A nuclear rotor with two frozen quasiparticles at spin 7: bounds from sums of squares

A rigid core with rotational constants a_k = 6, 1, 2 carries a fixed angular momentum j = (11/2, 0, 11/2). Its energy is Σ a_k (S_k − j_k)², less the constant 242. On the 15 states of S = 7, with [S_x, S_y] = iS_z,
H = 6 S_x² + S_y² + 2 S_z² − 66 S_x − 22 S_z.
Bound the lowest eigenvalue E.

Bounds are rounded outwards (lower ones down, upper ones up). Gaps and percentages come from the printed numbers, unless stated otherwise.

A coherent state along the unit vector n has ⟨S_x²⟩ = 45.5 n_x² + 3.5, so ⟨H⟩ = 273 n_x² + 45.5 n_y² + 91 n_z² − 462 n_x − 154 n_z + 31.5. At n = (√0.5904, 0, 0.64), E ≤ −223.59. At the unrounded minimum the curvatures of ⟨H⟩/S are 21.20 and 55.72, so harmonic fluctuations would lower its −223.600 by (√55.72 − √21.20)²/4, to −225.645 (uncertified). With m the projection on the unrounded best n, the states m = 6 and 5 lie 38.5 and 81.0 above m = 7, and |⟨7|H|5⟩| ≈ 12.7. Mixing m ≥ 5 gives E ≤ −225.593, m ≥ 3 gives E ≤ −225.731 and m ≥ −1 gives E ≤ −225.746.

Berezin–Lieb. H is an integral over coherent-state projectors, which resolve the identity, of a function found by S_x → 8 n_x and S_x² → 8·8.5 n_x² − 4. So E is at least that function's minimum on the sphere. The function is 408 n_x² + 68 n_y² + 136 n_z² − 528 n_x − 176 n_z − 36. Adding −17 (n² − 1) and completing squares, E ≥ −36 + 17 − 264²/391 − 88²/119 ≥ −262.33.

Real squares. Adding 0.1 times the Casimir S_x² + S_y² + S_z² = 56 gives H + 5.6 = 6.1 S_x² + 1.1 S_y² + 2.1 S_z² − 66 S_x − 22 S_z. Completing each square, E ≥ −5.6 − 33²/6.1 − 11²/2.1 ≥ −241.75. Equality would need the sharp values S_x ≈ 5.41, S_y = 0 and S_z ≈ 5.24, against ΔS_y ΔS_z ≥ |⟨S_x⟩|/2 ≈ 2.705.

Complex squares are positive too, and bring in the commutators:
A = 6.19 S_x + 2.23 iS_y − 32.54, A†A = 38.3161 S_x² + 4.9729 S_y² − 402.8452 S_x − 13.8037 S_z + 1058.8516,
B = 2.19 S_z − 0.92 iS_y − 9.885, B†B = 0.8464 S_y² + 4.7961 S_z² − 2.0148 S_x − 43.2963 S_z + 97.713225.
With 0.19 times the Casimir,
H + 10.64 = 6.19 S_x² + 1.19 S_y² + 2.19 S_z² − 66 S_x − 22 S_z = A†A/6.19 + B†B/2.19 + r S_y² − 32.54²/6.19 − 9.885²/2.19,
where r = 1.19 − 2.23²/6.19 − 0.92²/2.19 ≈ 0.00014 > 0. So E ≥ −10.64 − 32.54²/6.19 − 9.885²/2.19 ≥ −226.32.

Diagonalization gives E ≤ −225.74609, which is about 2.15 below the best coherent state's −223.600. Gaps are shares of that 2.15. The ground state's unrounded moments give ⟨A†A/6.19⟩ ≈ 0.26, ⟨B†B/2.19⟩ ≈ 0.30 and ⟨r S_y²⟩ ≈ 0.00077. The harmonic estimate is too high by 4.7%. The best sums of squares of polynomials of degree d in the spin give these bounds, beside the (uncertified) moments of their dual solutions. Each row has its own certificate, which isn't printed, so d = 1 can beat the rounded squares above.
d | operators | E ≥ | gap | ⟨S_x²⟩ | ⟨S_y²⟩ | ⟨S_z²⟩ | ⟨S_x⟩ | ⟨S_z⟩ | time
1 | 4 | −226.31495 | 26% | 28.39 | 6.24 | 21.37 | 5.25 | 4.50 | 30 ms
2 | 9 | −225.74610 | 0.00047% | 28.72 | 5.50 | 21.78 | 5.27 | 4.52 | 80 ms
exact | – | −225.74610 | – | 28.72 | 5.50 | 21.78 | 5.27 | 4.52 | –

For other spins, with the linear terms multiplied by S/7, the energy, that scale and each method's gap are below. The row S = 7 uses the figures above, and the others unrounded ones.
S | E ≤ | scale | Berezin–Lieb | real squares | d = 1 | d = 2
7/2 | −52.73 | 0.845 | 2230% | 917% | 62% | ≤0.01%
7 | −225.74 | 2.15 | 1702% | 744% | 26% | 0.00047%
14 | −932.02 | 4.80 | 1506% | 678% | 12% | ≤0.01%
28 | −3785.43 | 10.1 | 1418% | 648% | 6.0% | ≤0.01%